Contact forces on a line: energy bounds for ABC with masses 2 : 1 : 3

Particles on a continuous line, at zero total momentum, have H = Σpᵢ²/2mᵢ − Σgᵢⱼ δ(xᵢ − xⱼ), with ħ = 1, masses m_A = 2, m_B = 1 and m_C = 3, and couplings g_AC = 3, g_BC = 1 and g_AB = 1, 2 or 5. Bound the bottom E of the spectrum of ABC, and test its stability.

Bounds given as decimals are rounded outwards (lower ones down, upper ones up), and decimal values of ε down. Percentages come from the printed numbers.

Pairs. If the kinetic energy is shared out as Σaᵢⱼpᵢⱼ², with pᵢⱼ conjugate to xᵢ − xⱼ, each attractive pair contributes at least −g²/4a. With μ the reduced mass, the naive a = 1/(4μ) drops the pairs' overall motion, and Hall and Post's a = (mᵢ + mⱼ)/(2μΣm) does not. Their optimized version also mixes spectators' momenta into each pᵢⱼ (particles are numbered alphabetically). Percentages are gaps to the best upper bound, relative to its size.
For g_AB = 1, the attractive pairs AB, AC and BC get a = (3/8, 5/24, 1/3) and E ≥ −2/3 − 54/5 − 3/4 = −733/60 (80%), or a = (3/8, 25/72, 4/9) and E ≥ −2/3 − 162/25 − 9/16 ≥ −7.710 (14%). With p₁₂ = (p₁ − p₂)/2 + (2/5)p₃, p₁₃ = (p₁ − p₃)/2 − (1/12)p₂ and p₂₃ = (p₂ − p₃)/2 − (29/68)p₁, the shares can be a = (0.3250, 0.4116, 0.3319), rounded down, and E ≥ −6.989 (3.2%).
For g_AB = 2, the attractive pairs AB, AC and BC get a = (3/8, 5/24, 1/3) and E ≥ −8/3 − 54/5 − 3/4 = −853/60 (71%), or a = (3/8, 25/72, 4/9) and E ≥ −8/3 − 162/25 − 9/16 ≥ −9.710 (17%). With p₁₂ = (p₁ − p₂)/2 + (1/3)p₃, p₁₃ = (p₁ − p₃)/2 and p₂₃ = (p₂ − p₃)/2 − (1/3)p₁, the shares can be a = (0.49586, 0.39669, 0.22314), rounded down, and E ≥ −8.810 (6.0%).
For g_AB = 5, the attractive pairs AB, AC and BC get a = (3/8, 5/24, 1/3) and E ≥ −50/3 − 54/5 − 3/4 = −1693/60 (71%), or a = (3/8, 25/72, 4/9) and E ≥ −50/3 − 162/25 − 9/16 ≥ −23.71 (44%). With p₁₂ = (p₁ − p₂)/2 + (1/4)p₃, p₁₃ = (p₁ − p₃)/2 + (1/6)p₂ and p₂₃ = (p₂ − p₃)/2 − (1/10)p₁, the shares can be a = (0.6611, 0.3533, 0.1377), rounded down, and E ≥ −17.64 (7.1%).

Orderings. Cut space into the orderings of the particles, and split each contact's g into shares y and y′ for the two orderings that meet there. In one ordering, give the particles numbers u that step up by y from left to right. Completing the squares |∂ᵢΨ + 2mᵢuᵢΨ|², with Σmu shifted to 0, absorbs those shares and leaves the energy ε = −2[Σmu² − (Σmu)²/Σm], so E ≥ min ε. One choice is y = g/2. Another is Barta's, 2mᵢuᵢ = −∂ᵢ ln ψ for ψ = exp(−Σκᵢⱼ|xᵢ − xⱼ|) with κ = μg, and then ε is ψ's local energy. Mirror images are counted together.
For g_AB = 1, κ = 2/3 (AB), 18/5 (AC) and 3/4 (BC).
ordering | ε for y = g/2 | 2mu from ψ | its ε
ABC | −29/12 | −64/15, −1/12, 87/20 | −185/24
ACB | −89/12 | −64/15, 57/20, 17/12 | −6.909
BAC | −26/3 | −17/12, −44/15, 87/20 | −6.309
Halving is limited by BAC, where u = (0, 1/2, 2) and E ≥ −2[25/2 − 7²/6] = −26/3 (28%). Barta's choice is limited by ABC, and gives E ≥ −185/24 (14%).
For g_AB = 2, κ = 4/3 (AB), 18/5 (AC) and 3/4 (BC).
ordering | ε for y = g/2 | 2mu from ψ | its ε
ABC | −65/12 | −74/15, 7/12, 87/20 | −9.409
ACB | −89/12 | −74/15, 57/20, 25/12 | −9.609
BAC | −137/12 | −25/12, −34/15, 87/20 | −6.609
Halving is limited by BAC, where u = (0, 1, 5/2) and E ≥ −2[83/4 − (19/2)²/6] = −137/12 (37%). Barta's choice is limited by ACB, and gives E ≥ −9.609 (16%).
For g_AB = 5, κ = 10/3 (AB), 18/5 (AC) and 3/4 (BC).
ordering | ε for y = g/2 | 2mu from ψ | its ε
ABC | −269/12 | −104/15, 31/12, 87/20 | −18.51
ACB | −89/12 | −104/15, 57/20, 49/12 | −521/24
BAC | −74/3 | −49/12, −4/15, 87/20 | −11.51
Halving is limited by BAC, where u = (0, 5/2, 4) and E ≥ −2[121/2 − 17²/6] = −74/3 (50%). Barta's choice is limited by ACB, and gives E ≥ −521/24 (32%).

Best shares. Maximizing min ε, with y + y′ ≥ g at each contact, is a convex problem, whose solution is rounded here. The last column compares its multipliers with the orderings' probabilities in the best one-term trial state, each rounded so that they add up to 1. For g_AB = 1:
ordering | y | ε | probability
ABC | 0.963, 0.717 | −6.778 | 0.158 / 0.148
ACB | 1.509, 0.283 | −6.776 | 0.435 / 0.436
BAC | 0.037, 1.491 | −6.782 | 0.407 / 0.416
So E ≥ −6.782, and with six decimals in y, E ≥ −6.7782 (0.068%, 0.05 s).
For g_AB = 2:
ordering | y | ε | probability
ABC | 1.418, 0.428 | −8.340 | 0.200 / 0.191
ACB | 1.572, 0.572 | −8.335 | 0.412 / 0.391
BAC | 0.582, 1.428 | −8.345 | 0.388 / 0.418
So E ≥ −8.345, and with six decimals in y, E ≥ −8.340 (0.34%, 0.01 s).
For g_AB = 5:
ordering | y | ε | probability
ABC | 2.76, −0.37 | −16.64 | 0.277 / 0.272
ACB | 1.93, 1.37 | −16.59 | 0.342 / 0.304
BAC | 2.24, 1.07 | −16.60 | 0.381 / 0.424
So E ≥ −16.64, and with six decimals in y, E ≥ −16.61 (0.85%, 0.01 s).

Upper bounds. The state exp(−Σ c × gap between neighbours) is continuous if each rate c depends only on the two groups that the gap separates, and an ordering then has weight Π1/c, as does its mirror image.
For g_AB = 1, ψ has c = 64/15 (A|BC), 17/12 (B|AC) and 87/20 (C|AB), and the weighted mean of its unrounded ε gives E ≤ −6.766. Rates (4.2, 1.5, 4.4) give −6.7710, and a sum of six such terms gives −6.7736 (0.4 s).
For g_AB = 2, ψ has c = 74/15 (A|BC), 25/12 (B|AC) and 87/20 (C|AB), and the weighted mean of its unrounded ε gives E ≤ −8.269. Rates (4.8, 2.2, 4.5) give −8.295, and a sum of six such terms gives −8.312 (0.5 s).
For g_AB = 5, ψ has c = 104/15 (A|BC), 49/12 (B|AC) and 87/20 (C|AB), and the weighted mean of its unrounded ε gives E ≤ −16.25. Rates (6.7, 4.3, 4.8) give −16.38, and a sum of six such terms gives −16.47 (2.0 s).

Result. The same method bounds the fragments, whose energies are the break-up thresholds. For g_AB = 1, −6.7782 ≤ E ≤ −6.7736. The thresholds obey E(AC) ≥ −27/5, E(BC) ≥ −3/8 and E(AB) ≥ −1/3, so ABC is stable by at least 1.3. For g_AB = 2, −8.340 ≤ E ≤ −8.312. The thresholds obey E(AC) ≥ −27/5, E(AB) ≥ −4/3 and E(BC) ≥ −3/8, so ABC is stable by at least 2.9. For g_AB = 5, −16.61 ≤ E ≤ −16.47. The thresholds obey E(AB) ≥ −25/3, E(AC) ≥ −27/5 and E(BC) ≥ −3/8, so ABC is stable by at least 8.1.